Two-sided bounds for a Dirac particle in a logarithmically softened charge

In the continuum in two dimensions (ħ = c = 1, unit mass), the radial Dirac equations are G′ + κG/r = (1 + E − V)F and F′ − κF/r = (1 − E + V)G, with V = −0.2 ln(1 + 4/r). Bound the lowest level above −1 for κ = −1/2, κ = −3/2 and κ = 1/2. Errors are relative to the binding energy 1 − E.

Bounds are rounded outwards (lower ones down, upper ones up). Errors come from the printed numbers.

Eliminating F shows that Q = ∫[(G′ + κG/r)²/(1 + E − V) + (1 − E + V)G²] dr vanishes on an eigenfunction. Its denominator is positive for E > −1, as V ≤ 0. Completing the square with any guess y(r) for −F/G gives Q ≥ ∫(1 + y²)(L − E)G² dr, where L = V + (1 − y² + y′ − 2κy/r)/(1 + y²). So E ≥ inf L. Since Q falls as E rises, any G with Q < 0 at a trial energy under 1 puts a level below it (Talman's minimax). Averages are taken in G². From a simple start, and with coefficients from convex optimization, each step adds the term that does best and can be rounded and proved in interval arithmetic, with near ties going to the shorter formula. A few of the others, picked by rank, are compared with it, using unrounded and uncertified optima. The tables give L at a few radii, the lower bound's error, and the time to round and prove it. Errors are measured from the middle of a validated node count's interval.

Take κ = −1/2.
1. With y = 0.2, L = V + (0.96 + 0.2/r)/1.04 ≥ 0.789, tightest at r ≈ 1.3.
2. Adding r/(1 + r) removes 92% of the error. That gain would be 98% as large with 1/(2 + r) and 47% with r/(4 + r²). With y = 0.016 + 0.243r/(1 + r), y′ + y/r = 0.016/r + 0.243(2 + r)/(1 + r)² and L ≥ 0.8312, tightest at r ≈ 2.0.
3. Adding r/√(25 + r²) removes 83% of the error. That gain would be 99% as large with r e^(−0.1r) and 57% with 1/(10 + r). With y = 0.025 + 0.204r/(1 + r) + 0.049r/√(25 + r²), y′ + y/r = 0.025/r + 0.204(2 + r)/(1 + r)² + 0.049(50 + r²)/(25 + r²)^(3/2) and L ≥ 0.83441, tightest at r ≈ 1.8.
4. Adding r/√(0.04 + r²) removes 72% of the error. That gain would be 99% as large with 1/(0.1 + r) and 6.1% with r e^(−0.5r). With y = 0.01 + 0.2047r/(1 + r) + 0.05015r/√(25 + r²) + 0.01317r/√(0.04 + r²), y′ + y/r = 0.01/r + 0.2047(2 + r)/(1 + r)² + 0.05015(50 + r²)/(25 + r²)^(3/2) + 0.06585(2 + 25r²)/(1 + 25r²)^(3/2) and L ≥ 0.83489, tightest at r ≈ 0.41, 1.4 and 4.3.
A node count gives 0.835073 < E < 0.835074.
step | L(0.2) | L(0.97) | L(2.2) | L(4.1) | L(8) | error | time
1 | 1.276 | 0.795 | 0.803 | 0.834 | 0.866 | 28% | 10 ms
2 | 0.8345 | 0.8359 | 0.8314 | 0.8366 | 0.8471 | 2.3% | 0.1 s
3 | 0.83824 | 0.83474 | 0.83444 | 0.83444 | 0.83607 | 0.40% | 0.2 s
4 | 0.83619 | 0.83499 | 0.83499 | 0.83490 | 0.83629 | 0.11% | 0.4 s
G = √r e^(−0.37r) has ⟨V⟩ ≈ −0.228614 and ⟨0.37²/(1.8379 − V)⟩ ≈ 0.066432, whose sum is below −0.1621, so E ≤ 0.8379 (1.7%). G = √r e^(−0.445√(r² + 1.44)) has ⟨V⟩ ≈ −0.2317130 and ⟨(0.445r/√(1.44 + r²))²/(1.83524 − V)⟩ ≈ 0.0669487, whose sum is below −0.16476, so E ≤ 0.83524 (0.10%). The Schrödinger equation gives about 0.835890, rest mass included, which these bounds exclude even without the node count.

Take κ = −3/2. As V ≥ −0.8/r, E ≥ √(1 − (0.8/1.5)²) ≥ 0.8459 (129%).
1. With y = 0.15, L = V + (0.9775 + 0.45/r)/1.0225 ≥ 0.9264, tightest at r ≈ 4.9.
2. Adding 1/(2 + r) removes 98% of the error. That gain would be 92% as large with r/√(25 + r²). With y = 0.183 − 0.3156/(2 + r), y′ + 3y/r = 0.549/r − 0.6312(3 + r)/(r(2 + r)²) and L ≥ 0.93261, tightest at r ≈ 6.1.
3. Adding r/(25 + r²) removes 86% of the error. That gain would be 99.6% as large with e^(−0.5r). With y = 0.1854 − 0.3199/(2 + r) − 0.01812r/(25 + r²), y′ + 3y/r = 0.5562/r − 0.6398(3 + r)/(r(2 + r)²) − 0.03624(50 + r²)/(25 + r²)² and L ≥ 0.932718, tightest at r ≈ 1.8, 4.1 and 9.1.
A node count gives 0.9327349 < E < 0.9327350.
step | L(2) | L(3.6) | L(6.2) | L(9.8) | L(20) | error | time
1 | 0.9563 | 0.9288 | 0.9274 | 0.9324 | 0.9415 | 9.4% | 20 ms
2 | 0.93283 | 0.93276 | 0.93261 | 0.93278 | 0.93345 | 0.19% | 70 ms
3 | 0.932722 | 0.932721 | 0.932723 | 0.932719 | 0.932819 | 0.025% | 0.3 s
G = r^(3/2) e^(−0.29r) has ⟨V⟩ ≈ −0.1081147 and ⟨0.29²/(1.93311 − V)⟩ ≈ 0.0412222, whose sum is below −0.06689, so E ≤ 0.93311 (0.56%). G = r^(3/2) e^(−0.321√(r² + 6.25)) has ⟨V⟩ ≈ −0.10846734 and ⟨(0.321r/√(6.25 + r²))²/(1.932763 − V)⟩ ≈ 0.04123003, whose sum is below −0.067237, so E ≤ 0.932763 (0.042%).

Take κ = 1/2.
1. With y = 0.166 − 1.093/(0.2 + r), y′ − y/r = −0.166/r + 5.465(1 + 10r)/(r(1 + 5r)²) and L ≥ 0.9276, tightest at r ≈ 5.4.
2. Adding r/√(100 + r²) removes 75% of the error. That gain would be 99% as large with e^(−r). With y = 0.138 − 1.055/(0.2 + r) + 0.043r/√(100 + r²), y′ − y/r = −0.138/r + 5.275(1 + 10r)/(r(1 + 5r)²) − 0.043r²/(100 + r²)^(3/2) and L ≥ 0.92936, tightest at r ≈ 1.1 and 4.3.
3. Adding e^(−5r) removes 45% of the error. That gain would be 68% as large with r e^(−5r). With y = 0.142 − 1.07/(0.2 + r) + 0.0386r/√(100 + r²) − 1.32e^(−5r), y′ − y/r = −0.142/r + 5.35(1 + 10r)/(r(1 + 5r)²) − 0.0386r²/(100 + r²)^(3/2) + 1.32(1/r + 5)e^(−5r) and L ≥ 0.92963, tightest at r ≈ 1.7 and 10.
A node count gives 0.9299570 < E < 0.9299571.
step | L(1) | L(3.3) | L(5.8) | L(9.4) | L(20) | error | time
1 | 0.9317 | 0.9301 | 0.9277 | 0.9300 | 0.9359 | 3.4% | 0.1 s
2 | 0.92941 | 0.92950 | 0.92945 | 0.92945 | 0.92995 | 0.85% | 0.2 s
3 | 0.93731 | 0.92980 | 0.92966 | 0.92964 | 0.93030 | 0.47% | 0.3 s
G = r^(3/2) e^(−0.31r) has ⟨V⟩ ≈ −0.1135880 and ⟨(2/r − 0.31)²/(1.93015 − V)⟩ ≈ 0.0437309, whose sum is below −0.06985, so E ≤ 0.93015 (0.28%). G = r^1.63 e^(−0.333r) has ⟨V⟩ ≈ −0.11316884 and ⟨(2.13/r − 0.333)²/(1.93 − V)⟩ ≈ 0.04316860, whose sum is below −0.07, so E ≤ 0.93 (0.061%).

Without the node counts, the best bounds above put E(−3/2) − E(−1/2) between 0.09747 and 0.09788, and E(1/2) − E(−3/2) between −0.00314 and −0.00271, which fixes the sign of this spin–orbit splitting.